Delsarte–Yudin and Cohn–Woo three-point bounds for 22 particles on the sphere S⁷ with the logarithmic repulsion −ln r

N = 22 classical particles lie on the unit sphere in ℝ⁸, and r is the chord between two. The energy E sums −ln r over all 231 pairs, and E₀ is its minimum.

Bounds are rounded outwards (lower ones down, upper ones up). The percentages that pairs and triples leave or close come from the printed bounds.

With t = x·y = 1 − r²/2, a pair has f(t) = −½ ln(2 − 2t). The zonal polynomials of S⁷ are P₁ = t, P₂ = (8t² − 1)/7, P₃ = (10t³ − 3t)/7, P₄ = (40t⁴ − 20t² + 1)/21, … By the addition theorem, each structure factor S_k = 1 + (1/11) Σ_pairs P_k(t) is a sum of squares. For h = Σ c_k P_k,
E = 242 c₀ − 11 h(1) + Σ_pairs (f − h) + 11 Σ_(k≥1) c_k S_k,
so E₀ ≥ 242 c₀ − 11 h(1) if h ≤ f and c₁, c₂, … ≥ 0.

Where should h touch f? The uniform moments are ⟨t^j⟩ = 0, 1/8, 0, 3/80, … If S₁ to S_m vanished, a particle's 21 partners would have Σ t^j = 22⟨t^j⟩ − 1 = −1, 7/4, −1, −7/40, … up to j = m. Rule m, the Gauss or Radau quadrature for these sums, puts w partners at each root t of a polynomial. As f's derivatives are nonnegative, its Hermite interpolant there is an h ≤ f. Each has c_k ≥ 0, and proves E₀ ≥ 11 Σ w f. The last column is the rule's own 1 + Σ w P_(m+1)(t), which no real configuration can make negative. All entries are calculated from the unrounded t and w.
m | polynomial | t (w) | f(t) | lower bound | S_(m+1)
1 | 21t + 1 | −1/21 (21) | −0.3698 | −85.44 | −1.9
2 | (t + 1)(80t − 3) | −1 (1.72), 0.038 (19.28) | −0.6931, −0.3275 | −82.575 | −1.0
3 | 52t² + 28t − 3 | −0.630 (4.05), 0.092 (16.95) | −0.5909, −0.2986 | −81.992 | 1.6
At m = 4, the rule has a root outside (−1, 1). Rule 3 has S₅ = 1.6, S₆ = 0.57, S₇ = 0.83, S₈ = 1.2, S₉ = 1.1, and nothing negative up to k = 16, so by duality those degrees add nothing.

For an explicit h of degree 3, round the nodes to −0.6, −0.6, 0.1, 0.1 (doubled where h is tangent). Calculated unrounded and shown to 5 decimals, f's divided differences are
order 0: −0.58158, −0.58158, −0.29389, −0.29389
order 1: 0.3125, 0.41097, 0.55556
order 2: 0.14068, 0.20654
order 3: 0.0941
h = −0.58158 + 0.3125(t + 0.6) + 0.14068(t + 0.6)² + 0.0941(t + 0.6)²(t − 0.1)
= −0.34682 + 0.5039t + 0.24418t² + 0.0941t³
= −0.3163 + 0.53212 P₁ + 0.21366 P₂ + 0.06587 P₃.
Here f − h = (t + 0.6)²(t − 0.1)² f⁽⁴⁾(ξ)/24 ≥ 0, h(1) = 0.4954 and E₀ ≥ −82.00.

Could real particles follow rule 3? Call its shells A, B. The polynomials ℓ_a = Σ ℓ_ak P_k that are 1 on shell a and 0 on the others are 0.1269 − 1.3858 P₁, 0.8731 + 1.3858 P₁. Sums of their products would be uniform averages, so a pair in shell c, at t, would carry 22 Σ ℓ_ak ℓ_bk P_k(t)/n_k − ℓ_a(1)δ_bc − ℓ_b(1)δ_ac triangles with the other sides a and b, where n_k = 1, 8 counts harmonics. The table uses the unrounded t and ℓ.
ab on c | Gram determinant | count
AA on A | −0.691 | −0.455
AB on A | 0.27 | 3.506
BB on A | 0.576 | 13.443
AA on B | 0.27 | 0.838
AB on B | 0.576 | 3.213
BB on B | 0.976 | 12.737
The count is negative for AA on A. About one particle, each of its B partners would see others at azimuthal cosines −0.644 (×3.213), 0.084 (×12.737), so (from the unrounded values) their structure factors on S⁶ would start 0, 0, 0.23, 1.54, 1.58, 0.52.

For three distinct particles x, y, z let u = x·y, v = x·z, p = y·z − uv and q = (1 − u²)(1 − v²). The zonal polynomials of the azimuths about x become Q₀ = 1, Q₁ = p, Q₂ = (7p² − q)/6, Q₃ = (3p³ − pq)/2, Q₄ = (33p⁴ − 18p²q + q²)/16, Q₅ = (143p⁵ − 110p³q + 15pq²)/48, … Averaged over triples, M_k[i, j] = 20⟨u^i v^j Q_k⟩ + ⟨u^(i+j) (1 − u²)^k⟩ is positive semidefinite, by the same addition theorem, and the Gram determinant requires q ≥ p². A semidefinite program adds this up to total degree D, and interval arithmetic verifies its bound.
D | moments | nearest shells t (w) with w > 0.06, uncertified | lower bound | seconds
6 | 22 | −1 (0.2), −0.6 (3.8), −0.002 (5.1), 0.12 (12) | −81.959 | 0.1
8 | 40 | −0.72 (2.7), −0.08 (7.8), 0.14 (9.8), 0.35 (0.6) | −81.8722 | 0.2
10 | 66 | −1 (0.1), −0.72 (2.6), −0.46 (0.3), −0.01 (13), 0.23 (5.1) | −81.8662 | 1.3
12 | 101 | −0.72 (2.8), −6×10⁻⁵ (14.1), 0.26 (4.1) | −81.8642 | 2.0
14 | 146 | −0.72 (2.8), 0 (14.1), 0.26 (4) | −81.8641 | 7.4
16 | 203 | −0.72 (2.8), −2×10⁻⁵ (14.1), 0.26 (4) | no gain | 24

The best of 1000 numerical descents has, numerically, 2 kinds of site (16 + 6). Its pairs lie at t = −1 (×3), −0.792 (×16), −0.417 (×8), −0.296 (×6), −0.128 (×48), −0.052 (×32), 0.052 (×32), 0.128 (×48), 0.210 (×16), 0.291 (×16), 0.296 (×6), where f = −0.6931, −0.6384, −0.5210, −0.4764, −0.4066, −0.3717, −0.3201, −0.2783, −0.2289, −0.1744, −0.1708 (at the unrounded t). Its verified energy gives −81.8641 ≤ E₀ ≤ −81.8113. Random positions average −71.23, so the correlation energy (the amount that the upper bound saves) is 10.58. Pairs alone leave 1.7% of the correlation energy. Triples close 18.3% of that at D = 6, 66.3% at D = 8, 69.6% at D = 10, 70.7% at D = 12, 70.8% at D = 14 and 70.8% at D = 16, leaving 0.50%.

At D = 8 the gain over pairs (uncertified) falls to 70% without M₀, 24% without M₁ and 56% without M₂. It stays above 95% without any one of q ≥ p², M₃ and M₄. At D = 16, S₁ to S₅ are 0, 0, 0.0057, 1.8, 1.2 in the relaxed optimum (where 0 means under 10⁻⁴) and 0, 0.0041, 0, 2.0, 0.71 in the trial. On the trial, the certificate's slack comes from M₃ (54%), penalized triangles (25%), M₂ (17%) and smaller terms (4%). No pair's slack can exceed the gap, so interval bounds on it show that a ground state has every r ≥ 0.21.